The vertical singlet–triplet gap of thioformaldehyde, by partitioning

Thioformaldehyde, H₂CS, is planar (yz), with C–S in that order along the twofold axis z. It has C–H = 1.10 Å, C–S = 1.61 Å and ∠HCS = 123°. Ĥ is the Coulomb Hamiltonian of 10 electrons (14 more are frozen) in 9 orbitals: 6a₁² 2b₂² 7a₁² 2b₁² 3b₂² of Hartree–Fock (RHF) in cc-pVDZ, and the 4 virtual combinations closest to the STO-3G space. Its rounded integrals define a finite-basis problem, not the continuum one. Energies are in mEh, with totals counted from E(RHF) = −436.529 Eh. The Fock levels are 6a₁ −809 (38% on C), 2b₂ −633 (53% on C), 7a₁ −538 (64% on S), 2b₁ −415 (59% on S), 3b₂ −348 (91% on S), 3b₁ 148 (59% on C), 8a₁ 502 (42% on C), 4b₂ 615 (52% on H) and 9a₁ 622 (47% on C). Percentages are uncertified weights of orbitals on sets of like atoms and, below, of vectors in excitations i → a of the RHF determinant (only the largest are listed). The active orbitals are then relaxed to minimize the mean energy of the two states below (CASSCF), and keep their names.

Bound G = E(triplet) − E(singlet) between the lowest states of each spin in these orbitals (labels in C₂v), from growing sets of perturbatively selected configurations. Bounds are rounded outwards. Widths are taken from the printed bounds; other table entries, intermediate steps and diagnostics use unrounded values.

As an exception, the bounds on G come from the printed bounds on the two energies. The Ritz bound U is rounded up.

Each set starts from the heaviest configuration in its spin's lowest state, as found by an untimed diagonalization. The kept configurations give a Ritz bound U, with residual r. Replacing Ĥ's block among the others by anything smaller gives a lower bound, as a small Schur complement. Two choices are a flat floor q, and a scaled diagonal U + κ(D − U), with D each configuration's mean energy. The best q and κ are found from that whole block, and proved by Cholesky factorizations. For small r, the scaled bound is usually about U − e₂/κ, where e₂ = Σr²/(D − U) is the second-order correction.

The singlet (1408 ¹A₁ states) starts from RHF's occupations. Its largest second-order terms are 29.7 (2b₁² → 3b₁²), 12.9 (7a₁ 2b₁ → 3b₁ 8a₁) and 8.17 (7a₁ 2b₁ → 3b₁ 9a₁). With a residual norm of 350.26 and q = 205, the flat bound is 103.87 − √(101.13² + 350.26²) ≈ −260.7.
kept | ms | U | ‖r‖ | q | flat bound | e₂ | κ | scaled bound | state that limits κ
1 | 2100 | 2.8 | 350 | 205 | −260.7 | 107 | 0.42 | −173.8 | 43% 2b₁ → 3b₁
6 | 3300 | −36.4 | 282 | 210 | −222.9 | 47.6 | 0.47 | −127.5 | 42% 3b₂² → 3b₁²
25 | 2100 | −66.0 | 179 | 234 | −162.6 | 17.6 | 0.51 | −100.6 | 64% 3b₂² → 3b₁²
92 | 1800 | −81.9 | 88.3 | 421 | −102.8 | 3.15 | 0.60 | −87.9 | 9.5% 7a₁² 2b₁ 3b₂² → 3b₁ 4b₂² 9a₁²
261 | 1600 | −84.5 | 41.4 | 946 | −86.4 | 0.597 | 0.61 | −85.6 | 11% 7a₁² 2b₁ 3b₂² → 3b₁ 8a₁ 4b₂² 9a₁
634 | 3900 | −85.10 | 14.6 | 1145 | −85.30 | 0.0613 | 0.63 | −85.22 | 13% 7a₁² 2b₁ 3b₂² → 3b₁ 8a₁ 4b₂² 9a₁
With 261 kept, the scaled bound is 0.43 under the uncertified −85.172, and the flat one 1.2. Plain U − e₂ is no bound: with 6 kept it gives −84.0, above that −85.172.

The triplet (1892 ³A₂ states) starts from 3b₂ → 3b₁. Its largest second-order terms are 25.8 (2b₁ 3b₂ → 3b₁²), 6.85 (2b₂² 3b₂ → 3b₁ 4b₂²) and 6.32 (7a₁ 2b₁ 3b₂ → 3b₁² 8a₁). With a residual norm of 337.46 and q = 219, the flat bound is 149.68 − √(69.32² + 337.46²) ≈ −194.9.
kept | ms | U | ‖r‖ | q | flat bound | e₂ | κ | scaled bound | state that limits κ
1 | 4300 | 80.4 | 337 | 219 | −194.9 | 107 | 0.39 | −93.7 | 61% 2b₁ 3b₂ → 3b₁²
9 | 5000 | 49.8 | 291 | 272 | −155.1 | 53.2 | 0.49 | −48.9 | 44% 2b₂ → 3b₁
34 | 4400 | 32.0 | 233 | 280 | −111.0 | 33.0 | 0.55 | −25.1 | 27% 2b₂ → 3b₁
113 | 4100 | 5.3 | 128 | 575 | −29.0 | 7.73 | 0.58 | −9.2 | 35% 3b₂² → 3b₁ 4b₂
331 | 4400 | −1.4 | 61.5 | 577 | −9.1 | 1.34 | 0.64 | −3.7 | 14% 7a₁² 2b₁ 3b₂² → 3b₁² 8a₁ 4b₂ 9a₁
851 | 7600 | −2.74 | 17.1 | 1101 | −3.03 | 0.0876 | 0.66 | −2.89 | 19% 2b₁ 3b₂² → 8a₁ 4b₂ 9a₁
With 331 kept, the scaled bound is 0.86 under the uncertified −2.837, and the flat one 6.3. Plain U − e₂ is no bound: with 34 kept it gives −1.0, above that −2.837. Ignoring the signs outside the kept 331, as Gershgorin's discs do, would cut κ from 0.64 to −0.26.

Factorizations show that no other symmetry of either spin in this space falls below its bound. Row by row, with the better lower bound, G lies in [−96.5, 254.2], [−12.5, 177.3], [40.9, 132.6], [72.7, 93.2], [80.8, 84.2] and [82.21, 82.48]. The last is [2.2370, 2.2444] eV, with a width of 0.33% of the uncertified |G| = 82.33 mEh. In this space the singlet is lower, as row 3 is the first to show.

Varying C–S, with new orbitals and about 45% kept:
C–S | singlet | energy | triplet | energy | G
1.40 Å | ¹A₁, 94% RHF's occupations | [−23.119, −23.050] | ³A₂, 94% 3b₂ → 3b₁ | [78.348, 78.445] | [101.398, 101.564]
1.61 Å | ¹A₁, 92% RHF's occupations | [−85.22, −85.10] | ³A₂, 91% 3b₂ → 3b₁ | [−2.89, −2.74] | [82.21, 82.48]
1.90 Å | ¹A₁, 85% RHF's occupations | [−49.611, −49.554] | ³A₂, 86% 3b₂ → 3b₁ | [3.955, 4.026] | [53.509, 53.637]
2.20 Å | ¹A₁, 59% RHF's occupations | [14.091, 14.123] | ³A₂, 78% 3b₂ → 3b₁ | [44.934, 44.960] | [30.811, 30.869]
2.60 Å | ¹A₁, 43% 7a₁ 2b₁ → 3b₁ 8a₁ | [72.323, 72.327] | ³A₂, 50% 7a₁ 3b₂ → 3b₁ 8a₁ | [85.948, 85.951] | [13.621, 13.628]

So G falls at each step from 1.40 Å to 2.60 Å.